Bottom of the lowest band, from local energies, in a hexagonal lattice with plane group p6

A particle in the infinite continuum has H = −∇² + V, where

V = C₁ − 0.6 C₂
C₁ = cos x + cos y + cos(x − y)
C₂ = cos(3x − y) + cos(2x − 3y) + cos(x + 2y)

The coordinates are the phases bᵢ·r of the cell's reciprocal basis, so ∇² = ∂x² + ∂x∂y + ∂y², with energies in units of ħ²b₁²/2m. Reciprocal vectors G = (h, j) have integer entries, and |G|² = h² + hj + j². Bound the least energy E₀, which is measured from V's mean.

Bounds are rounded outwards (lower ones down, upper ones up). Percentages come from the printed numbers.

Term by term V ≥ −(1×3 + 0.6×3) = −4.8, and subdividing the cell proves V ≥ v = −2.43. To improve on E₀ ≥ −2.43, write H = (∇ + ∇S)†·(∇ + ∇S) + ε, with S real and periodic. Here ε = V + ∇²S − |∇S|² is the local energy of exp(−S). The first term is nonnegative and annihilates exp(−S), so min ε ≤ E₀ ≤ max ε (Barta).

Build S from C₁ and C₂. Each symmetrized wave C below has −∇²C = tC, so its coefficient in ∇Cᵢ·∇Cⱼ is that in CᵢCⱼ times (tᵢ + tⱼ − t)/2.

wave | t | size at most
C₁ | 1 | 3
C₂ | 7 | 3
C₃ = cos(2x − y) + cos(x − 2y) + cos(x + y) | 3 | 3
C₄ = cos 2x + cos 2y + cos(2x − 2y) | 4 | 3
C₅ = cos(3x − 2y) + cos(2x + y) + cos(x − 3y) | 7 | 3
C₆ = cos 3x + cos 3y + cos(3x − 3y) | 9 | 3
C₇ = cos(4x − 2y) + cos(2x − 4y) + cos(2x + 2y) | 12 | 3
C₈ = cos(4x − y) + cos(3x − 4y) + cos(x + 3y) | 13 | 3
C₉ = cos(5x − 4y) + cos(4x + y) + cos(x − 5y) | 21 | 3
C₁₀ = cos(6x − 2y) + cos(4x − 6y) + cos(2x + 4y) | 28 | 3

C₁² = 3/2 + C₁ + C₃ + (1/2) C₄, so |∇C₁|² = 3/2 + (1/2) C₁ − (1/2) C₃ − (1/2) C₄
C₁C₂ = (1/2) C₃ + (1/2) C₄ + (1/2) C₅ + (1/2) C₆ + (1/2) C₇ + (1/2) C₈, so ∇C₁·∇C₂ = (5/4) C₃ + C₄ + (1/4) C₅ − (1/4) C₆ − C₇ − (5/4) C₈
C₂² = 3/2 + C₂ + C₉ + (1/2) C₁₀, so |∇C₂|² = 21/2 + (7/2) C₂ − (7/2) C₉ − (7/2) C₁₀

For S = s₁C₁ + s₂C₂, ε has mean −1.5 s₁² − 10.5 s₂², and its terms include C₁ times 1 − s₁ − 0.5 s₁² and C₂ times −0.6 − 7 s₂ − 3.5 s₂².

The coefficients 1 and −3/35 would make ∇²S cancel V. Tuned for a term-by-term estimate, S = 0.051 C₁ − 0.09 C₂ gives
ε = −0.0889515 + 0.9476995 C₁ + 0.00165 C₂ + 0.0127755 C₃ + 0.0104805 C₄ + 0.002295 C₅ − 0.002295 C₆ − 0.00918 C₇ − 0.011475 C₈ + 0.02835 C₉ + 0.02835 C₁₀.
The waves add up to at most 3.1637 in size, so E₀ ≥ −3.253, which is no better than v.

Tuned for the true minimum, S = 0.37 C₁ − 0.077 C₂ gives
ε = −0.2676045 + 0.56155 C₁ − 0.0817515 C₂ + 0.139675 C₃ + 0.12543 C₄ + 0.014245 C₅ − 0.014245 C₆ − 0.05698 C₇ − 0.071225 C₈ + 0.0207515 C₉ + 0.0207515 C₁₀.
Subdivision proves −0.856 ≤ ε ≤ 1.71 everywhere.

Since min ε is concave in S, it can be maximized numerically, and then proved by subdivision. The listed waves join S in order of their terms' sizes in the last ε above. The shortfall is measured from the upper end of −0.67357 ≤ E₀ ≤ −0.67356, which Ritz's method and a Schur complement give in 453 fully symmetric functions (the ground state is positive, so it has that symmetry).

waves in S | rounded coefficients of C₁, C₂ | E₀ ≥ | relative shortfall | time
C₁ and C₂ | 0.37, −0.077 | −0.854 | 27% | 18 ms
+ C₃, C₄ | 0.32, −0.083 | −0.827 | 23% | 25 ms
+ C₇, C₈, C₉ | 0.48, −0.087 | −0.749 | 11% | 61 ms
+ C₅, C₆, C₁₀ | 0.47, −0.091 | −0.709 | 5.3% | 0.1 s
+ 10 more from the previous row's ε | 0.58, −0.076 | −0.6830 | 1.4% | 0.6 s
+ 20 more from the previous row's ε | 0.61, −0.073 | −0.6746 | 0.15% | 3.4 s

Add one wave to C₁ and C₂ and optimize again, for six of the eight others. C₃ with a rounded coefficient of −0.0078 gives E₀ ≥ −0.834 (removing 11% of the shortfall), C₄ with 0.0040 gives −0.839 (8.3%) and C₇ with −0.00094 gives −0.844 (5.5%). C₈, C₉ and C₁₀ each remove little or nothing.

Second-order perturbation theory gives −1²×(3/2)/1 − 0.6²×(3/2)/7 ≈ −1.577, which is provably too low, by about 134% of |E₀|.